A lower bound from overlapping impurity models for a 14-site piece of the square lattice in the Hubbard model

The sites, with one orbital each, lie on a square grid:

 1   2   3   4   5
 6   7       8   9
    10  11  12
    13  14

The 17 nearest-neighbour bonds are 1–2–3–4–5, 6–7, 8–9, 10–11–12, 13–14, 1–6, 2–7, 4–8, 5–9, 7–10, 8–12, 10–13 and 11–14. The Hamiltonian is H = −t Σ hᵢⱼ + U Σ nᵢ↑nᵢ↓, where hᵢⱼ = Σσ (c†ᵢσ cⱼσ + h.c.) hops along a bond. Here t = 1 and U = 4, so energies are in units of t.

We bound E₀, the lowest energy of this finite lattice model with eight electrons, by writing H as small impurity models plus free electrons.

Bounds are rounded outwards (lower ones down, upper ones up). Gaps and their percentages come from the printed numbers.

The one-electron levels are ±2.526, ±2.176, ±2.015, ±0.967, ±0.829, ±0.451 and 0 (twice), so eight free electrons close a shell below a gap of 0.138. The best determinant found, which breaks spin symmetry with |n↑ − n↓| up to 0.60, gives −11.252 and a matrix-product state of bond dimension 320 gives E₀ ≤ −12.569. The difference, 1.317, serves as the correlation energy.

Let P be the spin-summed density matrix of free electrons at a temperature τ. For τ = 2, the best of seven tried for single sites, the chemical potential is −2.08 and the occupations, each rounded from its full value, are 1.11, 1.02, 0.98, 0.73, 0.70, 0.61, 0.52 (×2), 0.44, 0.38, 0.36, 0.23, 0.21 and 0.18. In P, site i is tied to just one other orbital, its bath fᵢ ∝ Σ Pᵢⱼcⱼ over j ≠ i. Since 4n↑n↓ = 2(n − 1)² + 2(n − 1), we take from H, for each site, the two-orbital piece 2(nᵢ − 1)² − vΣσ(c†ᵢσfᵢσ + h.c.) + a(nᵢ − 1) + b(Σσ f†ᵢσfᵢσ − 1), with fᵢ normalized. What remains has no interaction, and the lowest energies of all the parts add up to a lower bound, although the fᵢ overlap. A piece's lowest energy is taken over all electron numbers. Below, fᵢ is row i of 100P, rounded and without its smallest entries, for the first of the equivalent sites; v, a and b are tuned; and the slack is the piece's mean in the symmetry-averaged trial state less its bound.

sites | fᵢ ∝ | v | a | b | energy ≥ | slack
1, 14 | 19c₂ + 19c₆ + 4c₇ + 2c₃ | 0.61 | 2.37 | 0.33 | −0.9604 | 0.056
2, 11 | 19c₁ + 19c₃ + 18c₇ + 4c₆ + 2c₄ + 2c₁₀ | 0.82 | 2.29 | 0.49 | −1.2171 | 0.068
3, 12 | 19c₂ + 19c₄ + 2c₁ + 2c₅ + 2c₇ + 2c₈ | 0.63 | 2.35 | 0.34 | −0.9787 | 0.180
4, 8 | 19c₃ + 19c₅ + 18c₈ + 4c₉ + 2c₂ + 2c₁₂ | 0.84 | 2.28 | 0.51 | −1.2429 | 0.079
5, 9 | 19c₄ + 19c₉ + 4c₈ + 2c₃ | 0.64 | 2.4 | 0.34 | −1.0172 | 0.091
6, 13 | 19c₁ + 19c₇ + 4c₂ + 2c₁₀ | 0.62 | 2.34 | 0.33 | −0.9622 | 0.091
7, 10 | 19c₆ + 19c₁₀ + 18c₂ + 4c₁ + 2c₃ + 2c₁₁ + 2c₁₃ | 0.81 | 2.36 | 0.48 | −1.2323 | 0.063

The 14 pieces add up to at least −15.2216. H's one-body matrix less theirs has eigenvalues e = −3.575, −3.253, −3.165, −2.671, −2.669, −2.667, −2.634, −2.610, −2.586, −2.580, −2.570, −2.538, −2.478 and −2.423, and the remainder is Σ e(n − 1) over those orbitals, plus (U/2)(8 − 14) = −12. With 8 electrons Σ e(n − 1) is at least 13.090, so E₀ ≥ −12 + 13.09 − 15.2216 = −14.1316. The 14 pieces' slacks add up to 1.256, which is 80% of the 1.5626 between this and the upper bound. The pieces take so much hopping that the gap at the Fermi level shrinks from 0.138 to almost nothing in the remainder.

With P unrounded, τ sets how far the baths reach. A piece can also be a bond with its baths (orthogonalized to it and each other), any one-body terms and tuned shares of U. Each bound is found and verified in about 0.2 s for sites and 1 s for bonds, and gaps are shares of the correlation energy.

τ | neighbours' share of Σ Pᵢⱼ², i ≠ j | E₀ ≥ from 14 sites | gap | E₀ ≥ from 17 bonds | gap
0.1 | 73% | −14.385 | 138% | −13.582 | 77%
0.2 | 75% | −14.319 | 133% | −13.566 | 76%
0.3 | 77% | −14.309 | 132% | −13.533 | 73%
0.5 | 82% | −14.278 | 130% | −13.479 | 69%
0.7 | 87% | −14.218 | 125% | −13.453 | 67%
1 | 92% | −14.150 | 120% | −13.460 | 68%
2 | 98% | −14.072 | 114% | −13.583 | 77%

At τ = 0.7, the 26 connected triples with their baths (up to six orbitals, 57 s) give E₀ ≥ −12.963, a gap of 30%. Without baths, the bounds and gaps are −15.368 (213%) for sites, −15.171 (198%) for bonds, −14.451 (143%) for triples and −13.724 (88%) for connected sets of four. At best, −12.963 ≤ E₀ ≤ −12.569. At other U, the best of those temperatures give:

U | best determinant | E₀ ≤ | τ | E₀ ≥ from sites | gap | τ | E₀ ≥ from bonds | gap
0.5 | −14.7774 | −14.8180 | 0.1 | −15.0645 | 607% | 0.1 | −14.9302 | 276%
1 | −14.209 | −14.345 | 0.1 | −14.876 | 390% | 0.1 | −14.606 | 192%
2 | −13.162 | −13.584 | 0.2 | −14.636 | 249% | 0.1 | −14.128 | 129%
8 | −9.230 | −11.556 | 2 | −13.512 | 84% | 1 | −12.779 | 53%